Choosing N-representability conditions beyond P, Q and G: 4 electrons in 6 orbitals of the molecule [BeH][AlH][AlH2]

The molecule Al₂BeH₄ (SMILES [BeH][AlH][AlH2], with its heavy atoms numbered from the left). It lies in the xy plane. Bond lengths in Å: Be–Al2 2.29; Al2–H5 1.63. We keep 4 electrons in 6 localized RHF/def2-SVP orbitals, and freeze the other 30. Filled in the mean field: 1 = σ(Al2–H5), 2 = σ(Be–Al2). Empty: 3 = pz(Al2), 4 = p(Be), 5 = σ*(Be–Al2), 6 = σ*(Al2–H5).

H = Σ h_pq E_pq + ½ Σ (pq|rs)(E_pq E_rs − δ_qr E_ps), where E_pq = a_p†a_q + b_p†b_q, and a and b annihilate up and down electrons. Our bounds are for this finite model, defined by these rounded integrals, with h_pq = h_qp, (pq|rs) = (qp|rs) = (rs|pq) and all others zero. Repulsion integrals under 6 were replaced by their mean field. All energies are in millihartree.
h11 = −1429, h22 = −1298, h33 = −990, h44 = −808, h55 = −777, h66 = −865, h12 = −80, h14 = 28, h15 = 33, h16 = 50, h24 = −49, h25 = 59, h26 = −70, h45 = 44, h46 = −71, h56 = 27
(11|11) = 531, (11|22) = 236, (11|33) = 272, (11|44) = 181, (11|55) = 243, (11|66) = 430, (22|22) = 422, (22|33) = 280, (22|44) = 301, (22|55) = 388, (22|66) = 266, (33|33) = 327, (33|44) = 185, (33|55) = 277, (33|66) = 287, (44|44) = 378, (44|55) = 307, (44|66) = 188, (55|55) = 386, (55|66) = 267, (66|66) = 399
(12|12) = 7, (13|13) = 14, (14|14) = 8, (15|15) = 8, (16|16) = 102, (23|23) = 27, (24|24) = 28, (25|25) = 76, (26|26) = 19, (35|35) = 20, (36|36) = 21, (45|45) = 24, (56|56) = 17
(11|12) = 18, (11|14) = −40, (11|16) = −104, (11|24) = 20, (11|25) = −34, (11|26) = 35, (11|46) = 16, (11|56) = −30, (22|14) = 10, (22|15) = −16, (22|16) = 32, (22|24) = 9, (22|25) = 9, (33|12) = 9, (33|14) = −10, (33|16) = 28, (33|24) = 10, (33|25) = −48, (33|26) = 10, (44|14) = 20, (44|15) = −13, (44|16) = 10, (44|25) = 66, (44|26) = 6, (44|46) = −8, (44|56) = −8, (55|14) = 7, (55|15) = −14, (55|16) = 29, (55|24) = 6, (55|25) = 17, (66|12) = 11, (66|14) = −28, (66|16) = −65, (66|24) = 15, (66|25) = −43, (66|26) = 20, (66|46) = 11, (66|56) = −16
(12|24) = 8, (12|26) = 10, (12|45) = 6, (12|56) = −8, (13|23) = 8, (13|35) = −6, (13|36) = 15, (14|16) = 13, (14|25) = 11, (15|16) = −10, (15|26) = −6, (15|56) = 7, (16|25) = −9, (16|46) = −12, (16|56) = 8, (23|35) = −21, (23|36) = 11, (24|26) = 10, (24|45) = 23, (26|45) = 6, (26|56) = −16, (35|36) = −8

How cheaply can we bound the energy E of the lowest singlet to within 0.07? The variational 2-RDM (two-electron reduced density matrix) lower bound, or bootstrap, is a semidefinite program. Its unknowns are the one- and two-body moments (expectation values), and it minimizes ⟨H⟩ under conditions that the true state meets. The moments that it finds, the minimizer, need not be those of any state. They can be taken real, and averaged over spin rotations and the changes of orbitals' signs that leave H unchanged. We start with the sum rules ⟨N⟩ = 4, ⟨E_pq N⟩ = 4⟨E_pq⟩ and ⟨S²⟩ = 0, and with ⟨O†O⟩ ≥ 0 for every O that removes two electrons (the P condition), adds two (Q) or moves one (G). At each step we try further conditions, going on to larger ones, up to a limit, if none gains much. We shortlist them by their results, and from that list keep the cheapest that meets the target, or else the cheapest that gains at least three quarters as much as the best.

For orbital 1, say, α1 = a1†a1, β1 = b1†b1, α1′ = 1 − α1, n1 = E11, m1 = 2 − n1, S1 is its spin, and z1, s1 and d1 project on zero, single and double occupation. A configuration lists the number of electrons in each orbital. The upper bound comes from a trial state, here the lowest singlet eigenvector, at −3591.037. Its main configurations, with their weights rounded down, are 220000 97.8%, 020002 0.90%, 200020 0.51%, 200200 0.16%, 202000 0.13%, 020101 0.10%. Numbers are computed in floating point unless they are called proved. Proved bounds are rounded outwards. Unproved energies and gains can be off by 1 in their last digit, as we round them so that they add up. Working uses the printed numbers, an expectation value given without working uses the unrounded moments, and a 0 may be a small number rounded.

Step 1. P, Q and G give −3592.386, which leaves a gap of 1.349. We show a few of the moments, rounded, in units of 10⁻⁴. We mostly pick ones that differ a lot from the trial state's, or that a test below depends on.
moment | meaning | trial state | minimizer
z2 | σ(Be–Al2) empty | 89 | 104
m1m2 | holes in σ(Al2–H5) times holes in σ(Be–Al2) | 20 | 156
m1n3 | holes in σ(Al2–H5) times electrons in pz(Al2) | 14 | 95
m2n6 | holes in σ(Be–Al2) times electrons in σ*(Al2–H5) | 23 | 109
n3n6 | electrons in pz(Al2) times electrons in σ*(Al2–H5) | 1 | 53
E32² | a pair from σ(Be–Al2) to pz(Al2) | −738 | −871
E61² | a pair from σ(Al2–H5) to σ*(Al2–H5) | −1898 | −1937
Against the trial state, the minimizer changes the terms of H that move no electrons by +2.08. Among the others, it saves most on moving a pair from σ(Al2–H5) to σ*(Al2–H5) (−0.40), then a pair from σ(Be–Al2) to pz(Al2) (−0.36), then two electrons from σ(Al2–H5) and σ(Be–Al2) to σ*(Be–Al2) and σ*(Al2–H5) (−0.35).
With K = n3 + n4 + n5 + n6 electrons excited, ⟨K(K − 1)⟩/⟨K⟩ would be 1 for double excitations alone. It is 1.01 in the trial state and 1.54 in the minimizer, whose excitations come in larger bunches.

To find the numbered tests, we scan thousands of simple inequalities at the minimizer, and pick a few that it breaks, favouring short ones with a large estimated gain.

Erdahl's T2 condition is ⟨O†O + OO†⟩ ≥ 0 for any sum O of products of a creator followed by two annihilators. The three-body terms cancel.
(1) This tests the amplitude for moving a pair from σ(Al2–H5) to σ(Be–Al2) with the T2 operators u = b2†a1a6, v = b2†a2a5 and w = b1†a2a6, writing (u,v) for ⟨u†v + vu†⟩.
(u,u) = ⟨α1β2′α6 + α1′β2α6′⟩ = ⟨½ m1 − ¼ m1m2 − ¼ m1n6 + ¼ m2n6 + ⅓ S1·S2 + ⅓ S1·S6 + ⅓ S2·S6⟩ = ½(265) − ¼(156) − ¼(428) + ¼(109) + ⅓(−10) + ⅓(0) + ⅓(−1) ≈ 10.1
(v,v) = ⟨α2β2′α5 + α2′β2α5′⟩ = ⟨½ m2 − z2 + ⅔ S2·S5⟩ = ½(225) − 104 + ⅔(−5) ≈ 5.2
(w,w) = ⟨β1′α2α6 + β1α2′α6′⟩ = ⟨½ m2 − ¼ m1m2 + ¼ m1n6 − ¼ m2n6 + ⅓ S1·S2 + ⅓ S1·S6 + ⅓ S2·S6⟩ = ½(225) − ¼(156) + ¼(428) − ¼(109) + ⅓(−10) + ⅓(0) + ⅓(−1) ≈ 150
(u,v) = ⟨a1†a6†a5a2⟩ = ⟨⅙ E12E65 − ⅙ E62E15⟩ = ⅙(−1) − ⅙(1) ≈ −0.3
(u,w) = ⟨−a2†b2†b1a1⟩ = ⟨−½ E21²⟩ = −½(85) = −42.5
(v,w) = ⟨−a6†b2†b1a5⟩ = ⟨−⅓ E21E65 − ⅙ E61E25⟩ = −⅓(78) − ⅙(−18) = −23
For O = 3u + 3v + w, (O,O) = 9(10.1) + 9(5.2) + 150 + 18(−0.3) + 6(−42.5) + 6(−23) ≈ −111, which is impossible. The trial state gives 128. Mixing in 111/239 ≈ 46% of the trial state would repair it, so alone it can close at most that much of the gap.

T1 is like T2, but for products of three annihilators. Braces limit O to some orbitals. Three sets in braces give the orbitals for each of O's three factors. Doublet or quartet limits O to that spin.
A condition's cost is its number of Lagrange multipliers: one for an equation or inequality, and r(r + 1)/2 for each spin block with r rows, which makes 2034 for P, Q and G. Its least eigenvalue is that of its matrix at the current minimizer, in the moments' units, with a row for each distinct product of operators. Its gain is the rise in the bound when we add it and solve again.
To search for good orbitals for a type of condition, we estimate the gains of many choices, solve with up to three of the most promising, and list the best. Other candidates may just take the orbitals of a numbered test. In all we solve with 13 conditions, and list 6.
condition | cost | least eigenvalue | gain
(1) alone | 1 | – | 0.097
T2 on {1,2} | 39 | −1.6 | 0.007
T2 on {1,2}†{1,2}{4,5,6} | 378 | −13 | 0.251
doublet T2 on {1,2,4,5}†{1,2}{1,6} | 406 | −15 | 0.204
T1 on {4,6}{1,2,5}{1,2,5,6} | 423 | −14 | 0.267
doublet T1 on {2,6}{1,5,6}{1,2,4,5} | 435 | −12 | 0.282
We keep T2 on {1,2}†{1,2}{4,5,6}, and the gap falls to 1.098.

Step 2. The unit is now 10⁻⁵.
moment | meaning | trial state | minimizer
d6 | σ*(Al2–H5) doubly occupied | 938 | 966
m1m2 | holes in σ(Al2–H5) times holes in σ(Be–Al2) | 198 | 1504
m1n3 | holes in σ(Al2–H5) times electrons in pz(Al2) | 143 | 1005
S4·S6 | spin correlation of p(Be) and σ*(Al2–H5) | −118 | −146
E52² | a pair from σ(Be–Al2) to σ*(Be–Al2) | −14282 | −14699
⟨K(K − 1)⟩/⟨K⟩ is 1.50, against 1.01 in the trial state.

(2) This tests the amplitude for moving an electron from p(Be) to σ*(Al2–H5) with the T2 operators u = b6†a4a6, v = b4†a4a6 and w = b6†a1a4.
(u,u) = ⟨α4α6β6′ + α4′α6′β6⟩ = ⟨½ n6 − d6 + ⅔ S4·S6⟩ = 14
(v,v) = ⟨α4β4′α6 + α4′β4α6′⟩ = ⟨½ n4 − d4 + ⅔ S4·S6⟩ = 122
(w,w) = ⟨α1α4β6′ + α1′α4′β6⟩ = ⟨½ n4 − ¼ m1n4 + ¼ m1n6 − ¼ n4n6 + ⅓ S1·S4 + ⅓ S1·S6 + ⅓ S4·S6⟩ = 1087
(u,v) = ⟨b6†b4 − b6†b4α4 − b6†b4α6⟩ = ⟨½ E64 − ½ E64n6 − ½ n4E64⟩ = −47
(u,w) = ⟨−a6†a1α4 + a6†a1β6⟩ = ⟨½ E61n6 − ⅙ E61n4 + ⅙ E41E64⟩ = −93
(v,w) = ⟨a6†b6†b4a1⟩ = ⟨½ E61E64⟩ = −168
For O = 6u + 3v + w, (O,O) = 36(14) + 9(122) + 1087 + 36(−47) + 12(−93) + 6(−168) = −1127, which is impossible. The trial state gives 875.

We solve with 26 conditions, and list 11.
condition | cost | least eigenvalue | gain
quartet T2 on {1,4,6} | 45 | −74 | 0.106
T2 on {4,6}†{4}{1,6} | 46 | −29 | 0.035
T2 on {1,4,6}†{1,4}{1,6} | 276 | −74 | 0.109
quartet T2 on {1,2,4,6} | 300 | −145 | 0.263
doublet T1 on {1,5}{1,2,6}{1,4,5,6} | 378 | −63 | 0.068
T2 on {1,4,6} | 423 | −74 | 0.111
T1 on {1,6}{1,2,4}{1,2,5,6} | 423 | −70 | 0.114
doublet T1 on {2,6}{1,5,6}{1,2,4,5} | 435 | −95 | 0.185
quartet T2 on {1,2,4,5,6}†{1,4,6}{2,4,6} | 465 | −160 | 0.412
T1 on {2,5,6}{1,2,5,6}{1,4,5,6} | 685 | −115 | 0.231
T1 on {1,2,4,5,6} | 875 | −146 | 0.289
We keep quartet T2 on {1,2,4,5,6}†{1,4,6}{2,4,6}, and the gap falls to 0.686.

Step 3.
moment | meaning | trial state | minimizer
d3 | pz(Al2) doubly occupied | 185 | 259
m1m2 | holes in σ(Al2–H5) times holes in σ(Be–Al2) | 198 | 1119
m1n3 | holes in σ(Al2–H5) times electrons in pz(Al2) | 143 | 858
S3·S5 | spin correlation of pz(Al2) and σ*(Be–Al2) | 0 | 23
E52² | a pair from σ(Be–Al2) to σ*(Be–Al2) | −14282 | −14593
⟨K(K − 1)⟩/⟨K⟩ is 1.37, against 1.01 in the trial state.

(3) The spin of σ*(Be–Al2) can couple to pz(Al2) only while that holds one electron, and S3·S5 is −¾ in a singlet and ¼ in a triplet. So S3·S5 ≤ ¼ s3.
⟨¼ s3 − S3·S5⟩ = ¼(26) − 23 = −16.5, which is impossible. The trial state gives 0.

T2′ extends T2 by letting each of its two squares add its own single annihilators, on any of the same orbitals, to O. A triangle inequality says that the probabilities of an occupation pattern on three spin orbitals and of its opposite have a nonnegative sum.
We solve with 19 conditions, and list 11.
condition | cost | least eigenvalue | gain
(3) alone | 1 | – | 0.009
(3) for every choice of orbitals | 30 | – | 0.009
quartet T2 on {1,2,5,6} | 300 | −28 | 0.066
doublet T1 on {2,6}{1,2,6}{1,4,5,6} | 300 | −19 | 0.012
T2 on {3,5}†{1,3}{1,5,6} | 308 | −39 | 0.026
T2 on {3,5,6} | 423 | −40 | 0.027
all triangle inequalities | 440 | −4.1 | 0.000
T1 on {1,2,4,5,6} | 875 | −60 | 0.107
T1 on {3,6}{1,2,5,6}{1,2,4,5,6} | 1082 | −165 | 0.120
all of T1 | 2695 | −171 | 0.355
T2′ on {1,2,4,5}†{2,5,6}{1,2,5,6} | 2785 | −101 | 0.221
We keep all of T1, and the gap falls to 0.331.

Step 4.
moment | meaning | trial state | minimizer
d3 | pz(Al2) doubly occupied | 185 | 219
m1m2 | holes in σ(Al2–H5) times holes in σ(Be–Al2) | 198 | 787
m2n6 | holes in σ(Be–Al2) times electrons in σ*(Al2–H5) | 229 | 630
S3·S4 | spin correlation of pz(Al2) and p(Be) | 0 | −31
E32² | a pair from σ(Be–Al2) to pz(Al2) | −7377 | −8125
Against the trial state, the minimizer changes the terms of H that move no electrons by +0.81. Among the others, it saves most on moving a pair from σ(Be–Al2) to pz(Al2) (−0.20), then an electron from σ(Al2–H5) to σ(Be–Al2) (−0.10), then a pair from σ(Be–Al2) to σ*(Be–Al2) (−0.10).
⟨K(K − 1)⟩/⟨K⟩ is 1.27, against 1.01 in the trial state.

(4) An odd number of electrons in p(Be) leaves a net spin. With Y = n4 − 1 and T = 2 S3 + S4, Y + 2Tz is odd, so its square is at least 1, and averaging over rotations gives 3Y² + 4T² ≥ 3.
⟨Y²⟩ = ⟨1 − n4 + 2 d4⟩ = 100000 − 733 + 2(202) = 99671
⟨T²⟩ = ⟨3 s3 + ¾ s4 + 4 S3·S4⟩ = 3(31) + ¾(329) + 4(−31) ≈ 216
⟨3Y² + 4T² − 3⟩ = 3(99671) + 4(216) − 300000 = −123, which is impossible. The trial state gives 0.

(5) W = 2 S3·S4 + S1·S3 vanishes unless pz(Al2) has an unpaired electron. If only orbital 4 has one too, W ≥ −3/2, and if only 1 has, W ≥ −¾. If both have, W is ¾ in the quartet and −¾ ± ½√3 in the doublets. So, rounding down, W ≥ −(13/8) s3.
⟨(13/8) s3 + 2 S3·S4 + S1·S3⟩ = (13/8)(31) + 2(−31) + (−4) ≈ −15.6, which is impossible. The trial state gives 0.

We can ask that a few orbitals have a positive reduced density matrix, with only the electron numbers and spins that the other orbitals can complete. Its higher moments are new unknowns, shared with any other condition on those orbitals. A density matrix has a row for each allowed state. Higher moments are chosen to make the least eigenvalue as large as possible, even where kept conditions share them.
We solve with 9 conditions, and list 7.
condition | cost | least eigenvalue | gain
(4) alone | 1 | – | 0.002
(5) alone | 1 | – | 0.002
(4) for every choice of orbitals | 30 | – | 0.002
density matrix of {1,3,4} | 91 | −0.64 | 0.003
doublet T2 on {3}†{2,3}{1,3,4,5,6} | 190 | −25 | 0.016
quartet T2 on {1,2,4,5,6} | 1275 | −37 | 0.202
T2′ on {1,2,4,5}†{2,5,6}{1,2,5,6} | 2785 | −34 | 0.061
We keep quartet T2 on {1,2,4,5,6}, and the gap falls to 0.129.

Step 5.
moment | meaning | trial state | minimizer
m1m2 | holes in σ(Al2–H5) times holes in σ(Be–Al2) | 198 | 446
m1n3 | holes in σ(Al2–H5) times electrons in pz(Al2) | 143 | 310
n3n6 | electrons in pz(Al2) times electrons in σ*(Al2–H5) | 11 | 118
E32² | a pair from σ(Be–Al2) to pz(Al2) | −7377 | −7876
E52² | a pair from σ(Be–Al2) to σ*(Be–Al2) | −14282 | −14370

We solve with 14 conditions, and list 10.
condition | cost | least eigenvalue | gain
all triangle inequalities | 440 | 0 | 0.000
density matrix of {1,2,3,5} | 507 | −3.9 | 0.046
doublet T2 on {3,5}†{1,2,3,5}{1,2,3,5} | 528 | −9.7 | 0.002
quartet T2 on {1,2,3,4,6} | 1275 | −22 | 0.012
T2 on {2,3,4,5}†{1,3}{2,3,4,5} | 2236 | −6.8 | 0.002
T2′ on {1,2,4,5}†{2,5,6}{1,2,5,6} | 2785 | −0.06 | 0.000
quartet T2 on {1,3,4,5,6}†{1,3,4,5,6}{2,3,4,5,6} | 2850 | −26 | 0.028
doublet T2 on {2,3,4,5,6}†{1,2,3}{3,4,5,6} | 6670 | −12 | 0.007
T2 on {1,2,3,4,5,6}†{1,2,3,6}{1,2,3,5,6} | 12270 | −23 | 0.022
T2′ on {1,3,4,5,6}†{1,2,3,6}{1,2,3,4,5,6} | 17363 | −37 | 0.083
The last addition has cut the gain of T2′ on {1,2,4,5}†{2,5,6}{1,2,5,6} from 0.061 to 0.000. We keep T2′ on {1,3,4,5,6}†{1,2,3,6}{1,2,3,4,5,6}, and the gap falls to 0.046.

These five additions cost 22176, and meet the target. Leaving out each addition in turn would lose 0.000, 0.000, 0.020, 0.018 and 0.083. So all of T1, the costliest that the target can spare, could now be dropped, which would save 2695 and leave a gap of 0.066. For comparison, P, Q and G would leave 0.481 with all of T1 at a cost of 2695, or 0.008 with all of T2′ at a cost of 30201.

For the conditions that we kept, the Lagrange multipliers write H as a constant plus terms with nonnegative expectation values (a sum-of-squares certificate, too long to print). Rounding them and the trial state, checking in exact arithmetic and rounding the result outwards proves −3591.084 ≤ E ≤ −3591.037.
Evaluating the certificate in the trial state shows where the remaining gap is, rounded so as to add up: 0.005 in P, 0.009 in G, 0.012 in all of T1, 0.005 in quartet T2 on {1,2,4,5,6} and 0.015 in T2′ on {1,3,4,5,6}†{1,2,3,6}{1,2,3,4,5,6}. The other conditions have under 0.001 each.